A donor off centre in a square quantum well in a magnetic field

An electron between hard walls at z = 0 and 1.5 has H = ½(p + A)² − 1/r, with r measured from z = 0.1875 on the axis, and A = (−y, x), in effective atomic units. In the continuum, enclose E, the lowest level with L_z = 0, measured from (2/9)π² + 1.

Bounds are rounded outwards (lower ones down, upper ones up), with the costs Δ rounded down, and θ and the lowest K up. Percentages come from the printed bounds, and the one after “at most” is rounded up.

With ρ the distance in the plane, 1/r ≤ 1/ρ, and dropping the diamagnetic term gives the two-dimensional level n = 1/2, E ≥ −2 − 1, the last term being B(L_z − 1)/2.

Subband n is sin(nπz/1.5). The next six subbands, 2, 3, 4, 5, 6 and 7, cost 3, 8, 15, 24, 35 and 48 times (2/9)π² more than the lowest, or at least Δ = 6.57, 17.5, 32.8, 52.6, 76.7 and 105. Hydrogen's ground state and the diamagnetic inequality give ⟨1/r⟩ ≤ √(2⟨K⟩) for the whole kinetic energy K. The ratio of that bound to K's excess over the threshold falls as K grows. So in the higher subbands it is greatest at their lowest K, about 9.78, where it's √19.56/6.57 ≤ θ = 0.68. So 0.32Δ is left after the attraction. Let V(ρ) be the elements of 1/r from the lowest subband, with V₁ the diagonal one. Keeping that subband alone, the planar well of depth V₁ bounds E from above. Completing a square with each higher subband's remaining cost gives the deeper well W = V₁ + ΣV²/(0.32Δ), which bounds it from below. The table shows three of the V. Its W sums five, unrounded, and charges the rest of the variance to the sixth Δ.
ρ | 1/ρ | V₁ | V to 2 | V to 3 | V to 4 | variance of 1/r | W | 0.53/ρ + 0.24 + 0.5ρ²
0.06 | 16.7 | 2.61 | 1.8 | 1.3 | 0.89 | 6.5 | 4.58 | 9.08
0.09 | 11.1 | 2.43 | 1.5 | 0.93 | 0.57 | 3.7 | 3.71 | 6.13
0.1 | 10.0 | 2.37 | 1.4 | 0.85 | 0.50 | 3.2 | 3.51 | 5.55
0.2 | 5.00 | 2.00 | 0.91 | 0.36 | 0.14 | 0.99 | 2.42 | 2.91
0.3 | 3.33 | 1.73 | 0.62 | 0.16 | 0.040 | 0.42 | 1.92 | 2.05
0.4 | 2.50 | 1.53 | 0.44 | 0.073 | 0.0089 | 0.20 | 1.63 | 1.65
0.6 | 1.67 | 1.23 | 0.24 | 0.0066 | −0.0017 | 0.059 | 1.26 | 1.30
0.9 | 1.11 | 0.935 | 0.11 | −0.010 | 1.8e-4 | 0.013 | 0.941 | 1.23
1 | 1.00 | 0.863 | 0.090 | −0.010 | 6.6e-4 | 0.0082 | 0.867 | 1.27
2 | 0.500 | 0.478 | 0.016 | −0.0036 | 7.9e-4 | 2.7e-4 | 0.478 | 2.51
The last column is proved to exceed W, so E ≥ −1 − 0.24 − 0.53²/(2·0.5²) ≥ −1.81. The mean squared separation along z is 2.25·(43/192 − 0.5/π²) ≈ 0.390, so far out V₁ ≈ 1/ρ − 0.195/ρ³.

Fine staircases put V₁'s level between −1.151 and −1.143, so E ≤ −1.143. All the V² add up to the variance of 1/r in the lowest subband, so W's sum can stop after a few terms, with the remainder charged to the next Δ:
terms | next Δ | lower | gap/binding | seconds
0 | 6.57 | −1.323 | 16% | 0.4
1 | 17.5 | −1.281 | 12% | 0.4
2 | 32.8 | −1.275 | 12% | 0.4
3 | 52.6 | −1.273 | 11% | 0.4
5 | 105 | −1.272 | 11% | 0.4
So one subband misses at most 12% of the binding energy, which is taken at the upper bound. The staircases' own error is 6.2% of the last gap.

The one-subband state has ⟨ρ⟩ ≈ 0.745 and ⟨V₁⟩ ≈ 1.21, and ⟨V²⟩/Δ is 0.21/6.57 ≈ 0.032 for 2, 0.049/17.5 ≈ 0.0028 for 3, 0.020/32.8 ≈ 6.1e-4 for 4, 0.0074/52.6 ≈ 1.4e-4 for 5 and 0.0020/76.7 ≈ 2.6e-5 for 6 (uncertified).

Moving the donor (at the centre only odd n couple):
its z | θ | lower | upper | gap/binding
0.75 | 0.37 | −1.7563 | −1.6811 | 4.5%
0.5625 | 0.68 | −1.854 | −1.590 | 17%
0.375 | 0.68 | −1.669 | −1.375 | 21%
0.1875 | 0.68 | −1.272 | −1.143 | 11%
0 | 0.68 | −1.0043 | −0.9603 | 4.6%
−0.375 | 0.68 | −0.7410 | −0.7267 | 2.0%